Boundary terms in a cluster bound for the Hubbard model on a chain with four-rings and four sites per cell at n = 1

Spin-½ electrons move on an infinite one-dimensional lattice with sites A, B, C and D in each cell. Each cell's bonds, with the far end's cell offset in brackets, are of five types:
  α: A–C
  β: B–D
  γ: C–D
  δ: A–D(1), D–A(1)
  ζ: C–C(1)
Coordination numbers are 3 for A, 1 for B, and 4 for C and D.

  H = −Σ_bonds t T_ij + Σ_sites (U/2) q_i²,

with T_ij = Σ_σ (c†_iσ c_jσ + h.c.) and q_i = n_i − 1. Here t = 1 and U = 2. There is n = 1 electron per site, and e is the ground-state energy per site.

Take the clusters I = A0 C0 C1 D1 and II = A0 B0 C0 D0, with sites numbered 1 to 4 in that order. Sites are named by position, so B1 is site B of cell 1. Which equalities between the means of equivalent operators raise their lower bound on e most, starting from equal weights?

Bounds are rounded outwards (lower ones down, upper ones up). Gaps and percentages come from the printed numbers.

Averaging a ground state over the lattice's symmetries keeps its energy and gives equivalent terms equal means. So if a cluster operator h has the same total coefficient, for each type of term, as one cell of H, then 4e = ⟨h⟩, which is at least the lowest level λ of h over all sectors of particle number and Sᶻ. Particle–hole symmetry makes a chemical potential unnecessary. A cluster's means refer to the lowest state of h, or to a mixture if there are several. Cluster I has the bonds α 12, γ 34, δ 14, ζ 23. Cluster II has the bonds α 13, β 24, γ 34. Equal weights on all their symmetric copies give
  h on I = −(2/3)(T_12 + T_34) − 2 T_14 − T_23 + (2/3)(q_1² + q_4²) + 0.4(q_2² + q_3²),
  h on II = −(1/3)(T_13 + T_34) − T_24 + (1/3)(q_1² + q_4²) + q_2² + 0.2 q_3²,
and, adding the two λ, e ≥ −1.7514. The largest sector has 36 states. Some of the means that should agree are (uncertified)
  q_1² in I 0.415, q_1² in II 0.315;
  q_2² in I 0.392, q_3² in I 0.392, q_3² in II 0.333;
  q_4² in I 0.415, q_4² in II 0.358;
  T_12 in I 0.012, T_13 in II 1.806;
  T_34 in I 0.012, T_34 in II 0.469.

Upper bounds come from trial states. Uncorrelated sites, filled at random so as to minimize just the on-site terms, have energy 0. A Hartree–Fock state in a doubled cell (local spins up to 0.32, hardly any net spin) gives e ≤ −0.9227. Matrix-product states of bond dimension 16, 40 and 100 give e ≤ −0.8899, −0.9358 and −0.9610. A gap is the distance from a lower bound to −0.9610, relative to the energy 0.9610 gained over the uncorrelated sites.

If operators F and G are equivalent in the lattice, a multiple of F − G may be added to h, and the best one forces ⟨F⟩ = ⟨G⟩. We write S_i for the spin at i, P_ij = c†_i↑ c†_i↓ c_j↓ c_j↑ + h.c. and Y_ij = Σ_σ (c†_iσ c_jσ + h.c.)(n_i,−σ − n_j,−σ)². For the five types of operator whose means disagree most, among simple ones on up to three orbitals, imposing just the most violated relation gives
  T_13 in II − T_12 in I, with mean 1.794: e ≥ −1.6519;
  Y_13 in II − Y_12 in I, with mean 1.746: e ≥ −1.6617;
  S_1·S_2 in I − S_1·S_3 in II, with mean 0.479: e ≥ −1.6848;
  T_34 in II − T_34 in I, with mean 0.457: e ≥ −1.7388;
  q_1 q_2 in I − q_1 q_3 in II, with mean 0.301: e ≥ −1.7123.
Each step below makes such trials and keeps the best, reoptimizing all coefficients. An arrow is a translation, and ~ another symmetry.
step | F | G | their sites | ⟨F⟩, ⟨G⟩ before | both after | lower bound | its rise as a share of the starting gap
1 | T_13 in II | T_12 in I | A0 C0 → A0 C0 | 1.806, 0.012 | 0.222 | −1.6519 | 13%
2 | q_1² in I | q_1² in II | A0 → A0 | 0.416, 0.003 | 0.397 | −1.6183 | 4.3%
3 | T_34 in II | T_34 in I | C0 D0 → C1 D1 | 0.576, −0.177 | 0.037 | −1.5897 | 3.6%
4 | q_3² q_4² in I | q_3² q_4² in II | C1 D1 → C0 D0 | 0.144, 0.0003 | 0.125 | −1.5716 | 2.3%
5 | S_3·S_4 in II | S_3·S_4 in I | C0 D0 → C1 D1 | −0.0002, −0.032 | −0.023 | −1.5709 | 0.1%
6 | q_2² in I | q_3² in II | C0 → C0 | 0.345, 0.313 | 0.344 | −1.5706 | 0.04%
7 | q_4² in I | q_4² in II | D1 → D0 | 0.382, 0.353 | 0.372 | −1.5696 | 0.1%
8 | Y_34 in I | Y_34 in II | C1 D1 → C0 D0 | 0.050, 0.028 | 0.045 | −1.5694 | 0.03%
9 | P_34 in II | P_34 in I | C0 D0 → C1 D1 | 0.001, −0.007 | −0.005 | −1.5692 | 0.03%

At step 4 the largest mismatch, 0.433 between S_1·S_2 in I and S_1·S_3 in II, would have gained 0.0001, against 0.0181 for the one kept. Steps 4, 5, 8 and 9 bring in operators that h did not contain. Rounded to three decimals, the final certificate adds to h
  0.333(T_13 in II − T_12 in I) + 0.333(q_1² in I − q_1² in II) + 0.358(T_34 in II − T_34 in I) + 0.001(q_3² q_4² in I − q_3² q_4² in II) + 0.186(S_3·S_4 in II − S_3·S_4 in I) + 0.202(q_2² in I − q_3² in II) + 0.281(q_4² in I − q_4² in II) + 0.084(Y_34 in I − Y_34 in II) + 0.121(P_34 in II − P_34 in I).
With 0, 1, 2, … electrons the lowest levels are about 2.95, −0.54, −3.48, −4.24, −4.731, −4.24, −3.48, −0.54, 2.95 on I; 1.05, −0.58, −1.546, −1.546, −1.547, −1.546, −1.546, −0.58, 1.05 on II. The proved minima give e ≥ [−4.7307 − 1.5468]/4 ≥ −1.5694. A separate certificate, not shown, has less rounded coefficients, and its own minima over all particle numbers give −1.5692.

Optimizing the weights of H's terms imposes 6 relations and gives −1.5704. Whole families add to that:
family | more relations | lower bound | share of that gap closed
+ S_i·S_j | 2 | −1.5696 | 0.1%
+ Y_ij | 2 | −1.5700 | 0.1%
+ the families on up to two orbitals together | 10 | −1.5692 | 0.2%
The single families' largest mismatches at the optimized weights are S_1·S_3 in II 0.017 against S_1·S_2 in I −0.034; Y_13 in II 0.262 against Y_12 in I 0.061.
The families P_ij, q_i q_j and q_i² q_j², with six relations in all, gain next to nothing alone and have no row. The last row took <0.1 s from a warm start, and the nine chosen relations reach 100% of its gain over their starting point.

The gap 0.6082 of the best bound splits among the terms of H by the difference of their uncertified means:
term | coefficient per site | mean in the bound | in the best trial state | part of the gap
q_i² on B | 0.25 | 0.372 | 0.281 | −0.023
T_ij on α bonds | −0.25 | 0.044 | 1.241 | −0.299
T_ij on β bonds | −0.25 | 1.929 | 1.486 | 0.111
T_ij on γ bonds | −0.25 | 0.050 | 0.519 | −0.117
T_ij on δ bonds | −0.5 | 1.918 | 0.670 | 0.624
T_ij on ζ bonds | −0.25 | 1.880 | 0.645 | 0.309
Three smaller terms, not listed, make up 0.003.

Result: −1.5692 ≤ e ≤ −0.9610, a gap of 63%. The lower bound comes from the separate certificate for step 9. The best mean-field energy found, −0.9227, is too high by 0.0383 to 0.6465.